Bounds on Li₂H⁵⁺ (isosceles triangle with apex angle 90°, R = 2 bohr) carried over from other molecules

Two electrons move in the continuum around fixed nuclei: Li(1) and H are each a distance R from Li(2), at an angle of 90°, where R = 2. In atomic units Ĥ = h₁ + h₂ + 1/r₁₂, with h = −∇²/2 − 3/r_Li(1) − 3/r_Li(2) − 1/r_H. Energies omit the nuclear repulsion, 3/2 + 9/2 + 3/2.828 ≈ 7.061. The point group is Cs, with Li(1) at (1.18, 0, 0), Li(2) at (−0.76, −0.49, 0) and H at (−1.25, 1.46, 0). How well do certified results for other charges and sizes bound the energy E of its lowest singlet and triplet, with no new integral?

Bounds are rounded outwards (lower ones down, upper ones up), with L/κ and its weighted sum rounded down and the cost of missing charge up. Percentages come from the printed numbers.

Let another molecule have the certified lower bound L, and fit on some of these centres when enlarged κ times. Scaling gives κT − ΣZ/r + 1/r₁₂ ≥ L/κ with its charges Z, where T is the kinetic energy. From a library of solved molecules of comparable charge and size, a linear program picks some, with weights w that use no more repulsion than Ĥ has (Σw ≤ 1), and leave a share t = 1 − Σwκ ≥ 0 of T. If charges totalling z are missing once w is rounded down, they and tT are bounded like a hydrogenic atom, which costs z²/t for singlets and 5z²/(8t) for triplets. Then E is at least Σ wL/κ less that cost. Each row names a molecule, its charges and the centres that it is put on, and κ is the first two centres' distance here over that in the molecule (rounded up if irrational).

singlets of diatomics | L | κ | Z at Li(1) | Z at Li(2) | Z at H | L/κ | w
Li₂⁴⁺ (3, 3) on Li(1), Li(2) | −11.539 | 2/2 = 1 | 3 | 3 | 0 | −11.539 | 0.134
Li₂⁴⁺ (3, 3) on Li(2), H | −11.539 | 2/2 = 1 | 0 | 3 | 3 | −11.539 | 0.166
Li₂⁴⁺ (3, 3) on Li(1), Li(2) | −10.670 | 2/3 = 2/3 | 3 | 3 | 0 | −16.005 | 0.386
Be₂⁶⁺ (4, 4) on Li(1), H | −18.805 | 2.828427/2.5 ≈ 1.13138 | 4 | 0 | 4 | −16.622 | 0.125
B₂⁸⁺ (5, 5) on Li(1), Li(2) | −32.327 | 2/1.25 = 1.6 | 5 | 5 | 0 | −20.205 | 0.187
weighted sum |  | 1197547/1200000 | 2.995 | 2.993 | 0.998 | −15.4958 | 0.998

With z = 0.005 + 0.007 + 0.002 and t = 2453/1200000, E ≥ −15.4958 − 0.0959 = −15.5917.

singlets of up to three centres | L | κ | Z at Li(1) | Z at Li(2) | Z at H | L/κ | w
He₂H³⁺ (2, 2, 1) on Li(1), Li(2), H | −5.932 | 2/2.5 = 0.8 | 2 | 2 | 1 | −7.415 | 5/17
Li₃⁷⁺ (3, 3, 3) on Li(1), Li(2), H | −16.408 | 2/1.5 = 4/3 | 3 | 3 | 3 | −12.306 | 4/17
Li₂⁴⁺ (3, 3) on Li(1), Li(2) | −10.670 | 2/3 = 2/3 | 3 | 3 | 0 | −16.005 | 11/34
B₂⁸⁺ (5, 5) on Li(1), Li(2) | −32.327 | 2/1.25 = 1.6 | 5 | 5 | 0 | −20.205 | 5/34
weighted sum |  | 1 | 3 | 3 | 1 | −13.2259 | 1

No charge is missing, so E ≥ −13.2259. From above, the library's best singlet trial function for this shape, that of He₂H³⁺ (2, 2, 1) on Li(1), Li(2), H, with κ = 0.8, has T ≤ 3.745, 1/r₁₂ ≤ 0.454 and Σ1/r ≥ 2.325 at Li(1), 2.387 at Li(2) and 0.702 at H, so E ≤ 3.745/0.8² + (0.454 − 3·2.325 − 3·2.387 − 0.702)/0.8 ≤ −12.128.

triplets of diatomics | L | κ | Z at Li(1) | Z at Li(2) | Z at H | L/κ | w
Li₂⁴⁺ (3, 3) on Li(1), H | −10.670 | 2.828427/3 ≈ 0.94281 | 3 | 0 | 3 | −11.318 | 0.026
BeLi⁵⁺ (4, 3) on Li(2), Li(1) | −15.518 | 2/2 = 1 | 3 | 4 | 0 | −15.518 | 0.708
BeLi⁵⁺ (4, 3) on Li(2), H | −15.518 | 2/2 = 1 | 0 | 4 | 3 | −15.518 | 0.041
Be₂⁶⁺ (4, 4) on Li(1), H | −18.805 | 2.828427/2.5 ≈ 1.13138 | 4 | 0 | 4 | −16.622 | 0.198
weighted sum |  | 0.9975263 | 2.994 | 2.996 | 0.993 | −15.2085 | 0.973

With z = 0.006 + 0.004 + 0.007 and t = 0.0024737, E ≥ −15.2085 − 0.0731 = −15.2816.

triplets of up to three centres | L | κ | Z at Li(1) | Z at Li(2) | Z at H | L/κ | w
LiHe₂⁵⁺ (2, 3, 2) on Li(1), Li(2), H | −10.279 | 2/2 = 1 | 2 | 3 | 2 | −10.279 | 0.5
BeLi⁵⁺ (4, 3) on Li(1), Li(2) | −15.518 | 2/2 = 1 | 4 | 3 | 0 | −15.518 | 0.5
weighted sum |  | 1 | 3 | 3 | 1 | −12.8985 | 1

No charge is missing, so E ≥ −12.8985. From above, the library's best triplet trial function for this shape, that of He₂H³⁺ (2, 2, 1) on Li(1), Li(2), H, with κ = 0.8, has T ≤ 4.050, 1/r₁₂ ≤ 0.408 and Σ1/r ≥ 2.411 at Li(1), 2.410 at Li(2) and 0.696 at H, so E ≤ 4.050/0.8² + (0.408 − 3·2.411 − 3·2.410 − 0.696)/0.8 ≤ −12.110.

Solving this system directly shows the losses. In brackets is each bound's distance from the direct upper bound, relative to the ionization energy (the ion's ground energy, from a separate trial function, less this level's upper bound: −6.562 + 12.397 = 5.835 for ¹A′, −6.562 + 12.365 = 5.803 for ³A′):

spin | direct enclosure | direct, without electron repulsion | carried lower bounds | carried upper bound
singlet | [−12.3978800, −12.3977863] | −13.134 (13%) | −15.5917 (55%), −13.2259 (14%) | −12.128 (4.6%)
triplet | [−12.3651351, −12.3651167] | −12.896 (9.1%) | −15.2816 (50%), −12.8985 (9.2%) | −12.110 (4.4%)